Anticommutation bounds for the XYZ model on a sawtooth ring of 3 triangles

With Pauli matrices X, Y, Z on 6 sites, H is the sum of
XᵢXⱼ + 2YᵢYⱼ − 3ZᵢZⱼ on i–j = 1–2, 1–3, 1–5, 1–6, 2–3, 3–4, 3–5, 4–5, 5–6
Bound its lowest eigenvalue E₀.

Bounds, including those on the stars' eigenvalues, are rounded outwards (lower ones down, upper ones up). Percentages come from the printed bounds.

The 27 terms alone give E₀ ≥ −9×1 − 9×2 − 9×3 = −54. If strings P anticommute in pairs, (Σ cP)² = Σ c². Split H into such groups, and add up their minima:
  X₁X₂ + 2Y₁Y₃ − 3Z₁Z₆ ≥ −√14
  2Y₁Y₂ − 3Z₁Z₃ + X₁X₆ ≥ −√14
  −3Z₁Z₂ + X₁X₃ + 2Y₁Y₆ ≥ −√14
  X₁X₅ − 3Z₄Z₅ + 2Y₅Y₆ ≥ −√14
  2Y₁Y₅ + X₄X₅ − 3Z₅Z₆ ≥ −√14
  −3Z₁Z₅ + 2Y₄Y₅ + X₅X₆ ≥ −√14
  X₂X₃ − 3Z₃Z₄ + 2Y₃Y₅ ≥ −√14
  2Y₂Y₃ + X₃X₄ − 3Z₃Z₅ ≥ −√14
  −3Z₂Z₃ + 2Y₃Y₄ + X₃X₅ ≥ −√14
So E₀ ≥ −9×√14 ≥ −33.675.

Or split H into stars, each with half of each of one site's bonds. Their lowest eigenvalues are at least −6.15 for {1,3,5} and −3.202 for {2,4,6}, so E₀ ≥ −28.056.

From above, take a stabilizer state with Z₁Z₂ = Z₁Z₃ = Z₁Z₅ = Z₁Z₆ = Z₃Z₄ = +1. Then Z₂Z₃ = Z₁Z₂·Z₁Z₃ = +1, Z₃Z₅ = Z₁Z₃·Z₁Z₅ = +1, Z₄Z₅ = Z₁Z₃·Z₁Z₅·Z₃Z₄ = +1 and Z₅Z₆ = Z₁Z₅·Z₁Z₆ = +1. The other 18 terms average 0, as each anticommutes with one of these (X₁X₂ with Z₁Z₃, Y₁Y₂ with Z₁Z₃, X₁X₃ with Z₁Z₂, Y₁Y₃ with Z₁Z₂, X₁X₅ with Z₁Z₂, Y₁Y₅ with Z₁Z₂, X₁X₆ with Z₁Z₂, Y₁Y₆ with Z₁Z₂, …). So E₀ ≤ −9×3 = −27.

Diagonalization certifies −27.28575 ≤ E₀ ≤ −27.28574. Relative to that upper bound, the groups are 23% off, the stars 2.8% and the stabilizer state 1.0%. A moment bound minimizes ⟨H⟩ requiring only ⟨O†O⟩ ≥ 0, for O in the span of 1 and:
  the 18 single Paulis (12 moments after symmetry): E₀ ≥ −40.501, 48% off
  the 27 terms, knowing only which anticommute (Lovász): E₀ ≥ −33.675, 23% off
  the terms, with their true products (36 moments): E₀ ≥ −27.381, 0.35% off
  + all strings on a site or bond (63 moments): E₀ ≥ −27.327, 0.15% off
  + products of touching terms (94 moments, 0.3 s): E₀ ≥ −27.2858, <0.001% off
  + products of any two terms (123 moments, 2 s): E₀ ≥ −27.2858, <0.001% off

Uncertified means of each type of term:
term | Lovász | last relaxation | a ground state
XX | −0.267 | 0.066 | 0.066
YY | −0.535 | −0.063 | −0.063
ZZ | 0.802 | 0.991 | 0.991